Four strictly correlated electrons in a dome-shaped cloud

In continuous three-dimensional space, four electrons have a density ρ ∝ (1 − r²/4)² for r < 2. Pairs at distance d repel with w = 1/d. V is the least mean repulsion of any plan, a joint distribution of the 4 positions with density ρ.

Bounds on V are rounded outwards (lower ones down, upper ones up), and percentages come from the printed numbers. Each ⟨1/r⟩_k is rounded up.

A simple plan puts electron k in the k-th concentric shell of unit charge, in a random direction. By Newton's theorem it sees the inner ones as central charges, so V ≤ Σ(k − 1)⟨1/r⟩_k ≤ 1·1.04 + 2·0.811 + 3·0.646 ≤ 4.60.

Upper bounds. The mean number N(r) within r is 1, 2, … at r = 0.827, 1.11, 1.37. Cut ρ into 1600 thin shells of equal weight, deal them into 400 equally likely configurations, optimize each one's angles and rotate it at random. Placing electrons at N(r) = t, 1 + t, 2 + t, … for 0 < t < 1 gives V ≤ 3.443121, the zigzag t, 2 − t, 2 + t, 4 − t gives 3.408669, and annealing the deal gives 3.404187 (2 s).

Lower bounds. Suppose w ≥ g = u(r) + u(r′) + Σ_{l≤L} K_l(r, r′) P_l(cos θ) at all radii and mutual angles θ, where each kernel K_l is positive semidefinite. Summed over all pairs and self-pairs, its term is a sum of squared multipole moments, which average at least those of ρ (zero for l > 0). So V ≥ 3∫ρu + ½∬ρρK₀ − ½Σ∫ρK_l(r, r). A semidefinite program finds g in 16 radial splines, and interval arithmetic checks it everywhere, lowering it slightly where needed. Gaps to the best plan are relative to its repulsion:
L | unknowns | V ≥ | gap | time | g at r = r′ = 1.1
0 | 136 | 2.850198 | 16% | 4 s | 0.455
1 | 272 | 3.403931 | 0.0075% | 6 s | 0.627 + 0.209 cos θ
2 | 408 | 3.403933 | 0.0075% | 6 s | 0.627 + 0.210 cos θ
3 | 544 | 3.403939 | 0.0073% | 7 s | 0.628 + 0.213 cos θ
Terms of g under 0.0005 in size are left out.

So 3.403939 ≤ V ≤ 3.404187. What follows is uncertified.

The bound's derivative approximates the Kantorovich potential v = δV/δρ; a trap −v would balance the repulsion. The last three columns are averages over the best plan, for an electron at r and for the count within r:
r | N(r) | ρ | v − v(1.7) | r² × outward force | distance to nearest neighbour | count's variance
0.46 | 0.20 | 0.47 | 0.997 | 0.16 | 1.5 | 0.16
0.68 | 0.60 | 0.41 | 0.815 | 0.41 | 1.4 | 0.24
0.83 | 1.01 | 0.36 | 0.680 | 0.62 | 1.4 | 0.07
0.95 | 1.41 | 0.31 | 0.573 | 0.80 | 1.5 | 0.40
1.1 | 1.97 | 0.25 | 0.443 | 1.03 | 1.5 | 0.78
1.2 | 2.36 | 0.21 | 0.360 | 1.17 | 1.5 | 0.85
1.3 | 2.74 | 0.17 | 0.280 | 1.32 | 1.5 | 0.59
1.4 | 3.09 | 0.14 | 0.204 | 1.45 | 1.5 | 0.39
1.5 | 3.40 | 0.10 | 0.132 | 1.57 | 1.7 | 0.24
1.7 | 3.83 | 0.040 | 0 | 1.80 | 2.0 | 0.14

How closely the rounded series for g follow w at r = r′ = 1.1:
θ | w | L = 1 | L = 2 | L = 3
15° | 3.482 | 0.829 | 0.830 | 0.834
30° | 1.756 | 0.808 | 0.809 | 0.812
45° | 1.188 | 0.775 | 0.775 | 0.779
60° | 0.909 | 0.732 | 0.732 | 0.735
75° | 0.747 | 0.681 | 0.681 | 0.683
90° | 0.643 | 0.627 | 0.627 | 0.628
105° | 0.573 | 0.573 | 0.573 | 0.573
120° | 0.525 | 0.523 | 0.522 | 0.522
150° | 0.471 | 0.446 | 0.445 | 0.444
180° | 0.455 | 0.418 | 0.417 | 0.415

Each program's dual is a relaxed pair distribution. In any plan 4 + 2⟨Σ_{i<j} P_l(cos θ)⟩ is a mean square, but these distributions need to keep it nonnegative only for l ≤ L:
l | L = 1 | L = 2 | L = 3 | plan
1 | 0.1 | 0.1 | 0.1 | 0.1
2 | 0.1 | 0.1 | 0.1 | 0.1
3 | 9 | 9 | 9 | 9
4 | 4 | 4 | 4 | 4
5 | 0.4 | 0.4 | 0.4 | 0.4
6 | 6 | 6 | 6 | 6

Some of the plan's configurations, as radii and angles from the outermost, with their repulsion before rounding:
1.4 at 0°, 1.4 at 112°, 1.3 at 112°, 0.36 at 106°: repulsion 3.32
1.5 at 0°, 1.2 at 109°, 1.2 at 109°, 0.53 at 102°: repulsion 3.41
1.5 at 0°, 1.1 at 108°, 1.1 at 107°, 0.64 at 101°: repulsion 3.44
1.6 at 0°, 1.2 at 109°, 0.85 at 104°, 0.72 at 102°: repulsion 3.44
1.8 at 0°, 0.97 at 105°, 0.88 at 103°, 0.79 at 101°: repulsion 3.42